3 + 3 unequal charges on the sphere S³ with the Riesz repulsion 1/r²

6 classical particles lie on the unit sphere in ℝ⁴: 3 of kind A with charge q = 1 and 3 of kind B with charge q = 2. A pair at chord distance r has the energy qq′ times 1/r². Enclose the lowest total energy E₀.

Bounds are rounded outwards (lower ones down, upper ones up). Unless stated otherwise, gaps come from the printed bounds, and shares of the gap are rounded so that they add up.

With t = x·y = 1 − r²/2, two unit charges have f(t) = 1/(2 − 2t). The zonal polynomials of S³ are P₁ = t, P₂ = (4t² − 1)/3, P₃ = 2t³ − t, P₄ = (16t⁴ − 12t² + 1)/5, … By the addition theorem, Σ_ij z_i z_j P_k(t_ij) ≥ 0 for any weights z.

First take z = q. Then any h = Σ c_k P_k ≤ f with c₁, c₂, … ≥ 0 gives E₀ ≥ [81c₀ − 15h(1)]/2, as Σq = 9 and Σq² = 15. That is the Delsarte–Yudin problem for M = 27/5 ≈ 5.4 equal particles. If their low multipoles vanished, a particle's partners would have Σ t^j = M⟨t^j⟩ − 1, with the uniform average ⟨t^j⟩, that is −1, 0.35, −1, … The best h of degree m touches f at the nodes t of their Gauss or Radau rule, with weights w, and proves 7.5 Σ w f. The table uses the unrounded t and w.
m | t (w) | f(t) | lower bound
1 | −5/22 (4.4) | 0.4074 | 13.444
2 | −1 (0.2), −0.191 (4.2) | 0.2500, 0.4198 | 13.601

A single h touches f at the same t for all pairs, whatever their charges. Instead give pairs of the kinds a and b their own h_ab = c_ab + Σ G_k[a, b] P_k ≤ f. If the matrices G_k are positive semidefinite, each multipole term T_k = ½ Σ_ij q_i q_j G_k[a_i, a_j] P_k(t_ij) is nonnegative, and E is a constant plus Σ_pairs qq′(f − h_ab) + Σ T_k. A certificate of degree 2, checked in interval arithmetic, is
h_AA = 0.57575 + 0.5664 P₁ + 0.2405 P₂
h_AB = 0.54824 + 0.4504 P₁ + 0.1521 P₂
h_BB = 0.51196 + 0.3582 P₁ + 0.0962 P₂
The G_k pass an exact positivity test, with determinants 2.4×10⁻⁵, 1.7×10⁻⁶. The constant is qq′c_ab for each pair, less ½q² Σ_k G_k[a, a] for each particle:
E₀ ≥ 3 × 0.57575 + 18 × 0.54824 + 12 × 0.51196 − 1.5 × 0.8069 − 6 × 0.4544 = 13.80234.

Semidefinite programs give the best certificates. The middle columns are the dual optimum's nearest shell with at least 0.05 partners, as t (partners), and are uncertified.
degree | A around A | A around B | B around B | lower bound | seconds
1 | −0.058 (2) | −0.185 (3) | −0.326 (2) | 13.538 | 0.06
2 | 0.117 (1.37) | −0.11 (3) | −0.396 (2) | 13.8026 | 0.08
3 | 0.117 (1.37) | −0.11 (3) | −0.396 (2) | 13.8026 | 0.1
6 | 0.117 (1.37) | −0.11 (3) | −0.396 (2) | 13.8026 | 0.2
12 | 0.117 (1.37) | −0.11 (3) | −0.396 (2) | 13.8026 | 0.3

The best of 800 numerical descents has its nearest pairs in these ranges (up to four in a row).
pairs | t (partners) | energy of all such pairs
A around A | 0.18 (1.33), −0.94 (0.67) | 1.47444
A around B | −0.05 (2), −0.29 (1) | 8.03101
B around B | −0.37 (2) | 4.36763
So 13.8026 ≤ E₀ ≤ 13.8731. Relative to the upper bound, the gap is 2.0% with a single h of degree 2, and with matrices 2.4% at degree 1, 0.51% at 2, 0.51% at 3, 0.51% at 6 and 0.51% at 12.

From unrounded values, the last gap comes from f − h on AB pairs (42%), T₂ (36%), f − h on AA pairs (21%) and other terms, each no larger (1% in all).